The order of levels in a Coulomb-plus-cubic potential in three dimensions

(a) A particle in three dimensions has H = −∇² + V with V = r³ − 2/r (ħ²/2m = 1). Let E(n, ℓ) be the level with n radial nodes and angular momentum ℓ ≥ 0. Place E(1, 0) among the nodeless levels E(0, ℓ).
(b) As in (a), with V = r³ − 6/r.

Bounds are rounded outwards (lower ones down, upper ones up). Percentages come from the rounded numbers as printed.

(a) Sector ℓ = 0. Here ∇²ψ = ψ″ + 2ψ′/r, with weight r². Let ξ = P exp(−∫W dr) have one node. States that vanish at ξ's node form a subspace of codimension one, on which Barta's argument works on each side, so E(1, 0) ≥ inf U with U = Hξ/ξ = V + div W − W² + (2WP′ − ∇²P)/P and div W = W′ + 2W/r. W is chosen to cancel the pole, and primes mean d/dr. Take P = r − 7/8 and W = 13r/8 − 5/16 + 15/(512r). Then
  2WP′ − ∇²P = 13r/4 − 5/8 − 497/(256r) = (13/4 + 71/(32r))(r − 7/8)
  V + div W − W² = r³ − 169r²/64 + 65r/64 + 9589/2048 − 10677/(4096r) + 7455/(262144r²)
  U = r³ − 169r²/64 + 65r/64 + 16245/2048 − 1589/(4096r) + 7455/(262144r²)
  r²(U − 53/8) = r⁵ − 169r⁴/64 + 65r³/64 + 2677r²/2048 − 1589r/4096 + 7455/262144 = (r − 3/2)²[(r − 1/8)²(r + 23/64) + (1/4)(r − 21/128)² + 29/98304] + 3371r²/196608 + 101r/65536 ≥ 0
so E(1, 0) ≥ 53/8 > 6.62.

Take φ = r e^(−3r) and the orthogonal χ = (r − 5/6)φ. Matrix elements are taken as (g, Hh) = ∫(g′h′ + Vgh). Averaging over the normalized φ², ⟨rⁿ⁺¹⟩/⟨rⁿ⟩ = (n + 5)/6, so ⟨1/r²⟩ = 3, ⟨1/r⟩ = 3/2, ⟨r⟩ = 5/6, ⟨r²⟩ = 5/6, ⟨r³⟩ = 35/36, ⟨r⁴⟩ = 35/27 and ⟨r⁵⟩ = 35/18. Then
  (φ, Hφ) = ⟨r³ + 9 − 8/r + 1/r²⟩ = 35/36 + 9 − 12 + 3 = 35/36
  (φ, Hχ) = ⟨r⁴ − 5r³/6 + 9r − 37/2 + 26/(3r) − 5/(6r²)⟩ = 35/27 − 175/216 + 15/2 − 37/2 + 13 − 5/2 = −1/72
  (χ, Hχ) = ⟨r⁵ − 5r⁴/3 + 25r³/36 + 9r² − 29r + 343/12 − 80/(9r) + 25/(36r²)⟩ = 35/18 − 175/81 + 875/1296 + 15/2 − 145/6 + 343/12 − 40/3 + 25/12 = 1459/1296
  ‖χ‖² = ⟨r² − 5r/3 + 25/36⟩ = 5/6 − 25/18 + 25/36 = 5/36
The Ritz values solve (E − 35/36)(E − 1459/180) = 1/720, so E(0, 0) ≤ 817/180 − √((107/30)² + 1/720) < 0.98 and E(1, 0) ≤ 817/180 + √((107/30)² + 1/720) < 8.11.

Sector ℓ = 1, where ψ = rf(r) times a harmonic and the weight is r⁴. The state f = e^(−a²r²/2) has ⟨rⁿ⁺²⟩/⟨rⁿ⟩ = (n + 5)/(2a²) and ⟨r⟩ = 8/(3√π·a), and kinetic energy 5a²/2. So ⟨H⟩ = 5a²/2 + 8/(√π·a³) − 8a/(3√π), which has a minimum near a = 1.29, and a = 4/3 gives E(0, 1) ≤ 40/9 + 27/(8√π) − 32/(9√π) = 40/9 − 13/(72√π) < 4.35.

Sector ℓ = 3, where ψ = r³f(r) times a harmonic and the weight is r⁸. Here H ≥ inf U with U = V + div W − W² and div W = W′ + 8W/r. For W = 3,
  div W = 24/r and W² = 9
  U = r³ − 9 + 22/r
  r(U − 79/9) = r⁴ − 160r/9 + 22 = r(r − 5/3)²(r + 10/3) + (25/3)(r − 73/45)² + 17/243 ≥ 0
so E(0, 3) ≥ 79/9 > 8.77.

So E(0, 1) < E(1, 0) < E(0, 3), with 6.62 ≤ E(1, 0) ≤ 8.11, a width of 23% of its numerical height above E(0, 0). These bounds don't place E(0, 2). Numerically (uncertified), E(1, 0) ≈ 6.976, E(0, 0) ≈ 0.514, E(0, 1) ≈ 4.318, E(0, 2) ≈ 7.631 and E(0, 3) ≈ 10.951.

(b) Sector ℓ = 0. Here ∇²ψ = ψ″ + 2ψ′/r, with weight r². Take P = r − 11/20 and W = r + 279/220. Then
  2WP′ − ∇²P = 2r + 279/110 − 2/r = (2 + 40/(11r))(r − 11/20)
  V + div W − W² = r³ − r² − 279r/110 + 67359/48400 − 381/(110r)
  U = r³ − r² − 279r/110 + 164159/48400 + 19/(110r)
  r(U − 11/16) = r⁴ − r³ − 279r²/110 + 32721r/12100 + 19/110 = (r − 4/3)²(r² + 5r/3 + 171/1760) + 35r²/1056 + 28r/81675 ≥ 0
so E(1, 0) ≥ 11/16 > 0.68.

Take φ = √r·e^(−3r) and the orthogonal χ = (r − 2/3)φ. Averaging over the normalized φ², ⟨rⁿ⁺¹⟩/⟨rⁿ⟩ = (n + 4)/6, so ⟨1/r²⟩ = 6, ⟨1/r⟩ = 2, ⟨r⟩ = 2/3, ⟨r²⟩ = 5/9, ⟨r³⟩ = 5/9, ⟨r⁴⟩ = 35/54 and ⟨r⁵⟩ = 70/81. Then
  (φ, Hφ) = ⟨r³ + 9 − 9/r + 1/(4r²)⟩ = 5/9 + 9 − 18 + 3/2 = −125/18
  (φ, Hχ) = ⟨r⁴ − 2r³/3 + 9r − 18 + 27/(4r) − 1/(6r²)⟩ = 35/54 − 10/27 + 6 − 18 + 27/2 − 1 = 7/9
  (χ, Hχ) = ⟨r⁵ − 4r⁴/3 + 4r³/9 + 9r² − 27r + 89/4 − 5/r + 1/(9r²)⟩ = 70/81 − 70/81 + 20/81 + 5 − 18 + 89/4 − 10 + 2/3 = 53/324
  ‖χ‖² = ⟨r² − 4r/3 + 4/9⟩ = 5/9 − 8/9 + 4/9 = 1/9
The Ritz values solve (E + 125/18)(E − 53/36) = 49/9, so E(0, 0) ≤ −197/72 − √((101/24)² + 49/9) < −7.54 and E(1, 0) ≤ −197/72 + √((101/24)² + 49/9) < 2.08.

Sector ℓ = 1, where ψ = rf(r) times a harmonic and the weight is r⁴. The state f = e^(−a²r²/2) has ⟨rⁿ⁺²⟩/⟨rⁿ⟩ = (n + 5)/(2a²) and ⟨r⟩ = 8/(3√π·a), and kinetic energy 5a²/2. So ⟨H⟩ = 5a²/2 + 8/(√π·a³) − 8a/√π, which has a minimum near a = 1.47, and a = 3/2 gives E(0, 1) ≤ 45/8 + 64/(27√π) − 12/√π < 0.20.

Sector ℓ = 2, where ψ = r²f(r) times a harmonic and the weight is r⁶. Here H ≥ inf U with U = V + div W − W² and div W = W′ + 6W/r. For W = 2,
  div W = 12/r and W² = 4
  U = r³ − 4 + 6/r
  r(U − 8/3) = r⁴ − 20r/3 + 6 = (r − 6/5)²(r² + 12r/5 + 926/225) + (46/225)(r − 3/5)² ≥ 0
so E(0, 2) ≥ 8/3 > 2.66.

So E(0, 1) < E(1, 0) < E(0, 2), with 0.68 ≤ E(1, 0) ≤ 2.08, a width of 14% of its numerical height above E(0, 0). Numerically (uncertified), E(1, 0) ≈ 1.414, E(0, 0) ≈ −8.755, E(0, 1) ≈ 0.066 and E(0, 2) ≈ 4.412.